A hexagon in the magnetic field B = 1

The vertices are (0, 0), (7, 0), (8, 1), (7, 3), (6, 4) and (2, 4). Bound the lowest eigenvalue λ₁ of the continuum (−i∇ − A)², with curl A = B and hard walls.

Bounds, including that on |A|, are rounded outwards (lower ones down, upper ones up). Percentages come from the printed bounds.

The flux is 1×25/2π = 3.98 quanta. Take A = B(−0.7y + 1.3, 0.3x − 1.1).

corner | A/B | squared
(0, 0) | (1.3, −1.1) | 2.9
(7, 0) | (1.3, 1) | 2.69
(8, 1) | (0.6, 1.3) | 2.05
(7, 3) | (−0.8, 1) | 1.64
(6, 4) | (−1.5, 0.7) | 2.74
(2, 4) | (−1.5, −0.5) | 2.5

So |A| ≤ 1.71B, and by the triangle inequality no √λₙ moves faster than 1.71 per unit of B. If the bound so carried for level n exceeds Ritz value n − 1, Lehmann–Goerisch restores tight lower bounds below n. Each step thus spends at least one level. At B = 0, where Lehmann–Goerisch starts the chain from Liu's bound on a higher level, 0.88324 ≤ λ₁ ≤ 0.88326. Each row carries one bound to the next field, checks it against the Ritz value below it, and encloses λ₁ there.

at the old B | new B | carried bound | Ritz | λ₁
λ₂₈ ≥ 16.87 | 0.02 | (√16.87 − 0.0342)² ≥ 16.59 | λ₂₇ ≤ 16.08 | 0.8833 to 0.8835
λ₂₄ ≥ 15.43 | 0.05 | (√15.43 − 0.0513)² ≥ 15.02 | λ₂₃ ≤ 14.39 | 0.8841 to 0.8842
λ₂₃ ≥ 14.27 | 0.07 | (√14.27 − 0.0342)² ≥ 14.01 | λ₂₂ ≤ 13.62 | 0.8849 to 0.8851
λ₂₁ ≥ 13.22 | 0.11 | (√13.22 − 0.0684)² ≥ 12.72 | λ₂₀ ≤ 12.45 | 0.8875 to 0.8876
λ₂₀ ≥ 12.35 | 0.15 | (√12.35 − 0.0684)² ≥ 11.87 | λ₁₉ ≤ 11.64 | 0.8912 to 0.8913
λ₁₇ ≥ 11.11 | 0.21 | (√11.11 − 0.1026)² ≥ 10.43 | λ₁₆ ≤ 10.29 | 0.8989 to 0.8990
λ₁₆ ≥ 10.23 | 0.23 | (√10.23 − 0.0342)² ≥ 10.01 | λ₁₅ ≤ 9.872 | 0.9020 to 0.9021
λ₁₅ ≥ 9.829 | 0.28 | (√9.829 − 0.0855)² ≥ 9.300 | λ₁₄ ≤ 9.189 | 0.9111 to 0.9112
λ₁₄ ≥ 9.147 | 0.32 | (√9.147 − 0.0684)² ≥ 8.737 | λ₁₃ ≤ 8.664 | 0.9196 to 0.9197
λ₁₃ ≥ 8.615 | 0.37 | (√8.615 − 0.0855)² ≥ 8.120 | λ₁₂ ≤ 8.005 | 0.9317 to 0.9318
λ₁₂ ≥ 7.977 | 0.44 | (√7.977 − 0.1197)² ≥ 7.315 | λ₁₁ ≤ 7.215 | 0.9515 to 0.9517
λ₁₁ ≥ 7.192 | 0.52 | (√7.192 − 0.1368)² ≥ 6.476 | λ₁₀ ≤ 6.429 | 0.9782 to 0.9783
λ₉ ≥ 6.347 | 0.56 | (√6.347 − 0.0684)² ≥ 6.007 | λ₈ ≤ 5.980 | 0.9931 to 0.9932
λ₈ ≥ 5.939 | 0.71 | (√5.939 − 0.2565)² ≥ 4.754 | λ₇ ≤ 4.720 | 1.057 to 1.058
λ₇ ≥ 4.698 | 0.73 | (√4.698 − 0.0342)² ≥ 4.550 | λ₆ ≤ 4.463 | 1.067 to 1.068
λ₆ ≥ 4.454 | 0.84 | (√4.454 − 0.1881)² ≥ 3.695 | λ₅ ≤ 3.609 | 1.124 to 1.125
λ₅ ≥ 3.606 | 0.89 | (√3.606 − 0.0855)² ≥ 3.288 | λ₄ ≤ 3.252 | 1.153 to 1.154
λ₄ ≥ 3.241 | 1 | (√3.241 − 0.1881)² ≥ 2.599 | λ₃ ≤ 2.303 | 1.21965 to 1.21968

After 18 steps with 586 quintic functions (4.9 s), 1.21965 ≤ λ₁ ≤ 1.21968, a width of 0.0089% of the magnetic shift, which is about 1.21968 − 0.88324 = 0.33644. Also 1.638 ≤ λ₂ ≤ 1.639 and 2.301 ≤ λ₃ ≤ 2.303. The Landau bound λ₁ ≥ B reaches 82% of λ₁, and the diamagnetic bound, which is the field-free 0.88324, reaches 72%. Uncertified, the field-free state has the position covariance C ≈ [1.27, −0.002; −0.002, 0.514], so its shift B² det C/tr C ≈ 0.366 in the best linear gauge is 1.09 times the true one.